A spin glass with unequal bonds on the triangular lattice, repeating every 9 sites

The infinite triangular lattice consists of the integer points (x, y), with metric R² = x² + xy + y². Spins σ = ±1 have H = −Σ J σσ′, with bonds on the pairs at R² = 1. The couplings have periods (3,0) and (0,3). Counting x from 0 along each row, the rows y = 0 to 2 of a cell are abc, def, ghi. Two letters name a bond, which may cross into the next cell. Unless listed, J = 1.

Sample 1: J = −1 on bd, bh, df; J = −2 on ag; J = −3 on ab, ce; J = 3 on ac, af, ah, cf, ef.
Sample 2: J = −1 on ab, ad, bd, bh, cf, df, fi; J = −2 on ci, de, fh; J = 2 on ah, ef, gh, hi; J = −3 on ac; J = 3 on af.
Sample 3: J = −1 on ac, be, cf, de, dg, eg, fi; J = −2 on di; J = 2 on ah, df, eh, gh, gi; J = 3 on af, bc, bd, bi, ef.
Sample 4: J = −1 on bi, cf, de, eg, eh, fi; J = −2 on bc, ce; J = 2 on dg; J = 3 on af, ag, bd, fh, gh, hi.

Bound each sample's ground-state energy per cell, E₀, over all configurations of the infinite lattice.

Per cell, E = −S + 2W, where S is the sum of the strengths |J|, and W is that sum over the broken (positive) terms. A loop with a negative product of J is frustrated: it must break a bond. If such loops are weighted so that those through each term add to at most its strength, their total weight is at most W. Those tried here repeat no letter, and loops must close in the infinite lattice.

Sample 1 has S = 42. Its shortest candidates have 3 terms (acg, adf, agh, bce, bde, bhi, cef, dfi), and the best weights give W ≥ 8. Breaking be, bh, cf, cg, df, gh in every cell would pay for these, but gives ageh no break. Allowing up to 4, 5 terms (24, 52 candidates) gives 17/2, 9.
The certificate puts weight 3 on cef; 1 on adf, agh, acg, bde, bhfi, abcih. So E₀ ≥ −42 + 2·9 = −24.
Setting σ = +1 only on b breaks ag, bc, be, bi, ce, df, so W = 9 and E₀ = −24. The shortest loops proved 89% of W. A ground state can break terms with spare strength only at zero density, and here these are ab, ac, af, ah, dg, di, eg, eh, gi.

Sample 2 has S = 38. Its shortest candidates have 3 terms (abd, acg, bci, bhi, cef, cgi, deg, efh), and the best weights give W ≥ 6. Breaking ab, bi, ce, cg, dg, eh in every cell would pay for these, but gives adbh no break. Allowing up to 4 terms (24 candidates) gives 7.
The certificate puts weight 1 on abd, acg, bhi, acef, bcfe, dehg, degi. So E₀ ≥ −38 + 2·7 = −24.
Setting σ = +1 only on a, f, and reversing all spins with each step of (0,3), breaks bd, bi, cg, de, ef, so W = 7 and E₀ = −24. The shortest loops proved 86% of W. Strength is spare on ac, af, ah, ci, df, fh, fi, gh, hi.

Sample 3 has S = 43. Its shortest candidates have 3 terms (acg, bce, cef, deg, egh, fhi), and the best weights give W ≥ 4. Breaking ac, ce, eg, fh in every cell would pay for these, but gives afcg no break. Allowing up to 4, 5, 6 terms (20, 46, 116 candidates) gives 5, 13/2, 7.
The certificate puts weight 1 on bce, deg, afcg, acigh, bhfdi, dfehi, abifeh. So E₀ ≥ −43 + 2·7 = −29.
Setting σ = −1 only on g, h, i, and reversing all spins with each step of (0,3), breaks ac, be, cf, de, eh, fh, so W = 7 and E₀ = −29. The shortest loops proved 57% of W. Strength is spare on ad, af, bc, bd, bi, ef, gh, gi.

Sample 4 has S = 42. Its shortest candidates have 3 terms (acf, bde, bhi, dfi, efh, fhi), and the best weights give W ≥ 5. Breaking ac, be, bh, ef, fi in every cell would pay for these, but gives afcg no break. Allowing up to 4 terms (18 candidates) gives 7.
The certificate puts weight 1 on acf, dfi, efh, abih, bdge, bcih, bced. So E₀ ≥ −42 + 2·7 = −28.
Setting σ = +1 only on e breaks bc, be, bi, cf, ef, fi, so W = 7 and E₀ = −28. The shortest loops proved 71% of W. Strength is spare on ad, af, ag, bd, ce, cg, dg, fh, gh, gi, hi.

All this took 0.3 s.